Random isotopes in a harmonic strained honeycomb lattice: the zero-point energy

Atoms of mass 1 on the infinite strained honeycomb lattice (zigzag chains, joined by vertical bonds) have one displacement x each. A site has 2 zigzag bonds and 1 vertical bond. A bond costs ½K(x_i − x_j)², with K = 1 (zigzag) and 2 (vertical), and each site has a tether ½x². Independently, with probability 1/2, each atom has its mass multiplied by 4.
Bound the quantum ground-state energy per atom, e, with ħ = 1.

Bounds and ranges, including those in percent, are rounded outwards (lower ends down, upper ends up). Gaps and other percentages come from the printed bounds.

Let ξ = 1 or 1/4 be the factor on an atom's inverse mass, so that ξ_k = ⟨ξᵏ⟩ = 5/8, 17/32, 65/128, 257/512, 1025/2048. With D the force-constant matrix in mass-weighted coordinates, e = ½ tr √D per atom. This is 1.079421 to 1.079422 if every ξ = 1, and 0.539710 to 0.539711 if every ξ = 1/4. It is jointly concave in the ξ's and, as a trace norm, jointly convex in their square roots. By Jensen's inequality, the uniform crystal with ξ = 5/8 gives e ≤ 0.8534, and that with ξ = 9/16 = ⟨√ξ⟩² gives e ≥ 0.8095. The latter is also the energy of two pure domains, up to rounding.

At most μ₀ = 1 mode per atom can have ω > 0. The moments μ_k = tr Dᵏ per atom are sums over closed walks on the atoms. Staying has the weight 5/m, and stepping along a bond −K/m. Using one atom j times brings a factor ξ_j:
μ₁ = 5ξ₁ = 25/8
μ₂ = 25ξ₂ + 6ξ₁² = 125/8
μ₃ = 125ξ₃ + 90ξ₁ξ₂ = 5975/64
μ₄ = 625ξ₄ + 600ξ₁ξ₃ + 318ξ₂² + 36ξ₁²ξ₂ = 307901/512
μ₅ = 3125ξ₅ + 3750ξ₁ξ₄ + 4200ξ₂ξ₃ + 450ξ₁²ξ₃ + 450ξ₁ξ₂² = 8278375/2048

Now 2e sums ω over the modes, and μ_k sums ω²ᵏ. By Hölder's inequality, e ≤ ½√(μ₀μ₁) ≤ 0.8839 and e ≥ ½√(μ₁³/μ₂) ≥ 0.6987. Polynomials that are nonnegative for ω ≥ 0 and have no odd power beyond ω, summed over the modes, do better:
(ω − 1)²(ω − 2.5)²(ω² + 7ω + 14.75) = ω⁶ − 17ω⁴ + 138.1875ω² − 214.375ω + 92.1875 ≥ 0, so 428.75e ≤ 92.1875μ₀ + 138.1875μ₁ − 17μ₂ + μ₃, or e ≤ 0.8205.
ω(ω − 1.5)²(ω − 2.5)²(316ω³ + 2528ω² + 7201ω + 7680) = 316ω⁸ − 5597ω⁶ + 36387.25ω⁴ − 129135.9375ω² + 108000ω ≥ 0, so 216000e ≥ 129135.9375μ₁ − 36387.25μ₂ + 5597μ₃ − 316μ₄, or e ≥ 0.7754.

Such polynomials with n double roots need the moments up to μ_2n, and the best roots are Gauss nodes. The moments are exact, from an expansion in the fluctuations of ξ with the listed number of terms.
n | μ_2n/μ_(2n−1) | terms | e ≥ | e ≤ | gap/upper bound | seconds from n − 1 to n
2 | 6.44 | 218 | 0.777 | 0.820 | 5.2% | 0.002
3 | 6.92 | 1008 | 0.8007 | 0.8132 | 1.5% | 0.004
4 | 7.20 | 4284 | 0.8073 | 0.8118 | 0.55% | 0.009
5 | 7.39 | 17372 | 0.80970 | 0.81145 | 0.22% | 0.03
6 | 7.53 | 68890 | 0.81064 | 0.81134 | 0.086% | 0.2
8 | 7.70 | 1023040 | 0.811155 | 0.811285 | 0.016% | 2
9 | 7.76 | 3890384 | 0.811229 | 0.811280 | 0.0063% | 11
In all, 0.811229 ≤ e ≤ 0.811280.

The random mixture lies 0.205% to 0.212% above two pure domains, so zero-point motion strictly favours demixing. At other probabilities, with n = 8:
probability | μ₁ | μ₂ | e ≥ | e ≤ | excess over domains
0.1 | 4.625 | 27.79 | 1.026053 | 1.026079 | 0.058% to 0.062%
0.25 | 4.0625 | 23.102 | 0.945728 | 0.945794 | 0.130% to 0.138%
0.75 | 2.1875 | 8.5703125 | 0.675766 | 0.675919 | 0.16% to 0.19%
0.9 | 1.625 | 4.54 | 0.594147 | 0.594297 | 0.07% to 0.11%